Free energy of the Blume–Emery–Griffiths model on the square lattice

The infinite square lattice has a site at each integer (x,y). Bonds join sites that differ by (1,0) or (0,1). Each site has a spin σ = +1, 0 or −1. The Boltzmann weight has a factor 2^(σᵢσⱼ) · (1/3)^(σᵢ²σⱼ²) for each bond and 10^(σᵢ²) for each site. Z sums these weights on a box of N sites with free boundaries. Bound p = lim (ln Z)/N, which is −βf per site.

Bounds are rounded outwards (lower ones down, upper ones up). Gaps and percentages come from the printed numbers.

Give the states +, 0, − independent probabilities (1/65, 17/65, 47/65) on every site. By Gibbs–Bogoliubov, p is at least any state's entropy plus its mean log weight, here 0.64944 + 1.00166 ln 2 + 1.09065 ln(1/3) + (48/65) ln 10, so p ≥ 1.8459.

Order the sites by y, then x, and write the weight as a product of one factor W per site, which depends on that site and on a few earlier ones, its shield. Summing over the last site turns its W into a number R(shield), and so on backwards, so each site multiplies Z by between min R and max R. Moving a positive factor from some sites in one W to their translates in another leaves p unchanged, and can make R more even. Site 0 is the origin, and its shield is the first k of 1, 2, … = (−1,0), (0,−1), (1,−1), (2,−1), (3,−1), (−2,0), (4,−1), (−3,0). Shield states are listed up to reversing all spins.

With nothing moved, only the sites that interact with site 0 matter.
W = 2^(σ₀σ₁ + σ₀σ₂) · (1/3)^(σ₀²σ₁² + σ₀²σ₂²) · 10^(σ₀²), so R(++) = 40/9 + 1 + 5/18 = 103/18, R(+0) = R(0+) = 20/3 + 1 + 5/3 = 28/3, R(+−) = 2×10/9 + 1 = 29/9, R(00) = 2×10 + 1 = 21.
Hence 29/9 ≤ e^p ≤ 21, and 1.170 ≤ p ≤ 3.045.

At k = 2, move factors from 1 to 0 and 2 to 0.
W = 2^(σ₀σ₁ + σ₀σ₂) · (1/3)^(σ₀²σ₁² + σ₀²σ₂²) · 10^(σ₀²) · (24/47)^(2σ₀² − σ₁² − σ₂²), so R(++) = 4.444 + 3.835 + 0.278 = 8.557, R(+0) = R(0+) = 3.4043 + 1.9583 + 0.8511 ≈ 6.214, R(+−) = 2×1.111 + 3.835 = 6.057, R(00) = 2×2.6075 + 1 = 6.215.
Hence, rounding outwards, 6.057 ≤ e^p ≤ 8.558, and 1.801 ≤ p ≤ 2.147.

At k = 3, move factors from 1 to 0; 2 to 0; 1,2 to 0,3 and 2,3 to 1,0.
W = 2^(σ₀σ₁ + σ₀σ₂) · (1/3)^(σ₀²σ₁² + σ₀²σ₂²) · 10^(σ₀²) · (6/11)^(σ₀² − σ₁²) · (9/16)^(σ₀² − σ₂²) · (13/11)^(σ₀σ₃ − σ₁σ₂) · (21/20)^(σ₀σ₁ − σ₂σ₃), so R(+++) = 4.444 + 2.627 + 0.180 = 7.251, R(++0) = 6.930, R(++−) = 6.682, R(+0+) = 7.242, R(+00) = 6.664, R(+0−) = 6.220, R(+−+) = 6.867, R(+−0) = 6.481, R(+−−) = 1.111 + 3.668 + 1.408 = 6.187, R(0++) = 6.519, R(0+0) = 6.323, R(0+−) = 6.226, R(00+) = 7.222, R(000) = 7.136.
Hence, rounding outwards, 6.187 ≤ e^p ≤ 7.252, and 1.822 ≤ p ≤ 1.982.

Next, arbitrary moved factors are optimized for each side separately, the lower one by a local search. The upper bound is then the Markov entropy decomposition, which replaces the entropy per site by that of a site given its shield. Gaps are relative to Δ = p − 1.6571, the gain over uniformly random states, which is 0.256 at the midpoint of the best bounds.
k | shield states | p ≥ | p ≤ | gap/Δ | time
2 | 5 | 1.869 | 2.042 | 68% | 0.1 s
3 | 14 | 1.890 | 1.947 | 22% | 0.2 s
4 | 41 | 1.897 | 1.934 | 14% | 0.3 s
5 | 122 | 1.898 | 1.931 | 13% | 0.3 s
6 | 365 | 1.904 | 1.923 | 7.4% | 0.6 s
7 | 1,094 | 1.905 | 1.921 | 6.3% | 2 s
8 | 3,281 | 1.9084 | 1.9181 | 3.8% | 19 s

Adding (1,−1) at k = 3 divides the gap by 3.0, while adding (3,−1) at k = 5 removes 11% of it. The Bethe approximation, 1.8953, lies 5.1% of Δ below the best lower bound. At k = 6, the upper bound is 3.045 with nothing moved, 2.042 with one-site factors, 1.934 with pairs and 1.923 with triples, as with all factors.

The local distribution that attains the k = 8 upper bound has, uncertified, ⟨σᵢσⱼ⟩ = 0.320, ⟨σᵢ²σⱼ²⟩ = 0.428 and ⟨σᵢ²⟩ = 0.680, against 0.501, 0.545 and 0.738 in the product state. With the weight 10^(σᵢ²) changed to w^(σᵢ²), w = 15/2 gives p ≤ 1.7290 and w = 40/3 gives p ≤ 2.1202. As p is convex in ln w, with slope ⟨σᵢ²⟩, chords to p ≥ 1.9084 prove 0.62 ≤ ⟨σᵢ²⟩ ≤ 0.74, averaged over sites.